Lower bounds from smaller clusters, for t π⁺ p̄ K⁻

Four point charges move in continuous three-dimensional space, with H = Σ pᵢ²/2mᵢ + Σᵢ<ⱼ qᵢqⱼ/rᵢⱼ and ħ = 1. Particles 1 to 4 are t, p̄, K⁻, π⁺, with charges +1, −1, −1, +1 and masses 26.58, 8.88, 4.672, 1.321 in muon masses, so that energies are in muonic hartree. Only Coulomb forces act, and nothing decays. E is the bottom of the spectrum, at zero total momentum. Labels such as 12 name groups of particles. Bound E by splitting H.

Bounds are rounded outwards (lower ones down, upper ones up). Gaps, and percentages of them, come from the printed numbers.

If H is split into pieces, E is at least the sum of their ground energies. An attraction −g/r with kinetic energy νk²/2, where the momentum k is conjugate to the separation, has the ground energy −g²/(2ν). An isolated pair has ν = 1/mᵢ + 1/mⱼ:
attracting pairs | g | ν | energy alone
12 | 1 | 1/26.58 + 1/8.88 | −3.328
13 | 1 | 1/26.58 + 1/4.672 | −1.987
24 | 1 | 1/8.88 + 1/1.321 | −0.5750
34 | 1 | 1/4.672 + 1/1.321 | −0.5149

Drop the repulsions (14, 23) and divide each particle's kinetic energy equally among its attractions. Rounded down, the pairs get ν₁₂ = 0.07511; ν₁₃ = 0.1258; ν₂₄ = 0.4348; ν₃₄ = 0.4855, so E ≥ −½[1/0.07511 + 1/0.1258 + 1/0.4348 + 1/0.4855] ≥ −12.812. Better, particle 1 gives all to 12; 2 gives all to 12; 3 gives all to 13; 4 gives 0.5 to 24 and 0.5 to 34. Then ν₁₂ = 0.1502; ν₁₃ = 0.2140; ν₂₄ = ν₃₄ = 0.3785, and E ≥ −½[1/0.1502 + 1/0.2140 + 2 × 1/0.3785] ≥ −8.308.

At zero total momentum p₁ can be eliminated, and any combination Σcₙpₙ with cⱼ − cᵢ = 1 (and c₁ = 0) is conjugate to the separation of i and j. A semidefinite program picks
k₁₂ = p₂ + 0.169p₃ + 0.362p₄, ν₁₂ = 0.1469
k₁₃ = 0.067p₂ + p₃ + 0.298p₄, ν₁₃ = 0.232
k₂₄ = −0.063p₂ + 0.057p₃ + 0.937p₄, ν₂₄ = 0.468
k₃₄ = 0.018p₂ − 0.161p₃ + 0.839p₄, ν₃₄ = 0.485
To three decimals, Σνk² is 0.15p₂² + 0.25p₃² + 0.792p₄² + 0.075p₂·p₃ + 0.075p₂·p₄ + 0.075p₃·p₄, and twice the kinetic energy is 0.15p₂² + 0.252p₃² + 0.795p₄² + 0.075p₂·p₃ + 0.075p₂·p₄ + 0.075p₃·p₄. Unrounded, the latter minus the former is positive semidefinite. So E ≥ −½[1/0.1469 + 1/0.232 + 1/0.468 + 1/0.485] ≥ −7.659.

A triple can also keep part of a repulsion. Each takes a positive part of the kinetic form, which fixes its three ν (rounded here, with their shares of the isolated values; the rest of each is spent in triples that lack that pair). Its energy is at least inf (hφ)/φ for its Hamiltonian h and any φ > 0 (Barta). Here log φ is a polynomial of 255 terms in compactified distances, and Bernstein expansions verify the infimum. With optimized shares:
123: potential −0.62/r₁₂ − 0.87/r₁₃ + 0.85/r₂₃, with ν₁₂ = 0.09182 (61%), ν₁₃ = 0.18055 (72%), ν₂₃ = 0.15982 (49%). Its pair 13 alone would have −2.096, and the triple is above −2.1171.
124: potential −0.38/r₁₂ − 0.8/r₂₄ + 0.79/r₁₄, with ν₁₂ = 0.05825 (39%), ν₂₄ = 0.25766 (30%), ν₁₄ = 0.08459 (11%). Its pair 24 alone would have −1.242, and the triple is above −1.2502.
134: potential −0.13/r₁₃ − 0.42/r₃₄ + 0.21/r₁₄, with ν₁₃ = 0.06000 (24%), ν₃₄ = 0.34110 (35%), ν₁₄ = 0.13378 (17%). Its pair 34 alone would have −0.2586, and the triple is above −0.2613.
234: potential −0.2/r₂₄ − 0.58/r₃₄ + 0.15/r₂₃, with ν₂₄ = 0.4321 (50%), ν₃₄ = 0.5496 (57%), ν₂₃ = 0.0071 (2.2%). Its pair 34 alone would have −0.3060, and the triple is above −0.3414.
So E ≥ −2.1171 − 1.2502 − 0.2613 − 0.3414 ≥ −3.970.

Alternatively, keep all six forces. At each distance R of its nuclei, a hydrogen molecule's electrons lie above the clamped curve W(R), which includes 1/R and is bounded below separately. Let −ε(s) be the resulting lower bound on the nuclear motion sk²/2 + W, so that ε(0) = 1.1746. Let 2 and 3 play the molecule's electrons, with an inverse mass of at least a = 0.1126, and keep only the relative motion of 1 and 4, whose inverse masses, rounded down, add up to ν = 0.79462. Scaling gives s = ν/a ≥ 7, and E ≥ −ε/a = −1.0118/0.1126 ≥ −8.986. Better, give a share θ of the whole potential to this molecule, with a = 0.1126, and the rest to a second, of opposite charges, in which 1 and 4 play the electrons, with inverse mass b = 0.03762. What is left lets the nuclei vibrate with s = (0.79462 − 2b)/a ≥ 6.3 and (0.3266 − 2a)/b ≥ 2.6. So E ≥ −1.0118θ²/a − 1.0118(1 − θ)²/b, whose maximum, near θ = 0.750, is at least −6.736. The value ε = 1.0118 isn't set by the well, but is all that is proved about W beyond R = 170.

From above, the separately calculated fragments 12 + 34 give E ≤ −3.843, which 200 correlated Gaussians don't improve. Relative to that energy:
pieces | E ≥ | gap | seconds
pairs, equal shares | −12.812 | 233% | –
pairs, tuned shares | −8.308 | 116% | –
pairs, mixed momenta | −7.659 | 99% | 0.05
triples | −3.970 | 3.3% | 120
one hydrogen molecule | −8.986 | 134% | –
two hydrogen molecules | −6.736 | 75% | –
Thus −3.970 ≤ E ≤ −3.843, from the row for triples. Triples close 97% of the gap that pairs leave.

The rest is uncertified. The triples' own trial energies add up to −3.935, so up to about 28% of their gap comes from bounding them, and the rest from the splitting. With the repulsions dropped, the best triples would give about −7.54. The last column is the loss, relative to |E|, of the best splitting without that triple and its copies.
triple | loss without it
123 | 42%
124 | 15%
134 | 2.6%
234 | 2.8%